Consistent marginals for the spin-2 XYZ chain with a field along x

Each site n ∈ ℤ has a spin Sₙ of length 2 (ħ = 1), and

H = Σₙ [−SˣₙSˣₙ₊₁ − 0.75 SʸₙSʸₙ₊₁ − 1.5 SᶻₙSᶻₙ₊₁ − Sˣₙ].

Bound the ground-state energy per site, e, by requiring a cluster's density matrix to look translation invariant.

Gaps and percentages come from the printed, rounded numbers, unless stated otherwise.

On S₁S₂S₃, sharing each term equally among its copies gives

K = −(1/2) (Sˣ₁Sˣ₂ + Sˣ₂Sˣ₃) − (3/8) (Sʸ₁Sʸ₂ + Sʸ₂Sʸ₃) − (3/4) (Sᶻ₁Sᶻ₂ + Sᶻ₂Sᶻ₃) − (1/3) (Sˣ₁ + Sˣ₂ + Sˣ₃),

whose translates add up to H. The lowest of the 125 levels of K is −6.5521. So e ≥ −6.5521 (bounds are verified and rounded outwards). Averaged over translations, the true state has the same reduced density matrix (marginal) on S₁S₂ and S₂S₃, and minimizing ⟨K⟩ under that condition raises the bound to −6.5414. To see what matters, each row below requires one more operator to have the same mean on all its copies in the cluster. Each was picked for its gain and simplicity, from up to 13 tried at that step.

operator | copies' means in the previous optimal density matrix | e ≥ | part of the full gain so far | lost if only this row is dropped (from unrounded values)
Sˣₙ | 1.15, 1.06, 1.15 | −6.5437 | 79% | 32%
(Sᶻₙ)² | 3.068, 3.051, 3.068 | −6.5419 | 95% | 19%
(Sˣₙ)² | 2.023, 2.039, 2.023 | −6.5416 | 98% | 3%

The multipliers of these conditions add terms that cancel between translates. Rounded, they give the certificate

K′ = −0.5 Sˣ₁Sˣ₂ − 0.5 Sˣ₂Sˣ₃ − 0.375 Sʸ₁Sʸ₂ − 0.375 Sʸ₂Sʸ₃ − 0.75 Sᶻ₁Sᶻ₂ − 0.75 Sᶻ₂Sᶻ₃ − Sˣ₂ + 0.15 (Sᶻ₁)² − 0.3 (Sᶻ₂)² + 0.15 (Sᶻ₃)².

The multiplier of (Sˣₙ)² rounds to zero. The lowest of the 125 levels of K′ is −6.54215. So e ≥ −6.5422. The last row's −6.5416 uses the multipliers before rounding, and the full −6.5414 uses all the conditions, in separate certificates.

Matrix-product states of bond dimension χ give e ≤ −6.519 (χ = 2 to 32). The best product state found has −6.5000, so the correlation energy is about 0.0190. The table's three lower bounds impose no condition, equal means for the terms of H, and equal marginals. The gap from the third to −6.519 is given relative to the correlation energy.

cluster | states | no condition | terms of H | marginals | gap | time
S₁S₂ | 25 | −6.602 | −6.602 | −6.602 | 437% | 0.4 s
S₁S₂S₃ | 125 | −6.5521 | −6.5437 | −6.5414 | 118% | 0.2 s

Hence −6.5414 ≤ e ≤ −6.519. The lower bound comes from the marginals on S₁S₂S₃, by a separate certificate that is not printed. On S₁S₂S₃, operators outside H close 9% of the gap left at −6.5437.

uncertified mean | optimum on 3 spins | trial state
SˣₙSˣₙ₊₁ | 1.419 | 1.148
SʸₙSʸₙ₊₁ | −0.193 | −0.097
SᶻₙSᶻₙ₊₁ | 2.771 | 2.943
Sˣₙ | 1.111 | 1.030
(Sᶻₙ)² | 3.061 | 3.200
(Sˣₙ)² | 2.035 | 1.842

The optimum has entropy under 0.01 bits on S₁S₂S₃ but 1.10 on S₁S₂, a drop that no translation-invariant state can have.

With coefficient g on O = Sˣₙ, equal marginals within S₁S₂S₃ and freshly optimized trial states with χ ≤ 16 give:

g | e ≥ | e ≤ | product state | gap | ⟨O⟩ at the optimum | in the trial state
−0.25 | −6.0437 | −6.0398 | −6.0313 | 46% | 0.257 | 0.254
−0.5 | −6.1405 | −6.1353 | −6.1250 | 50% | 0.518 | 0.510
−1 | −6.5414 | −6.519 | −6.5000 | 118% | 1.111 | 1.030
−1.5 | −7.256 | −7.172 | −7.125 | 179% | 1.686 | 1.596
−2 | −8.158 | −8.095 | −8.000 | 66% | 1.882 | 1.941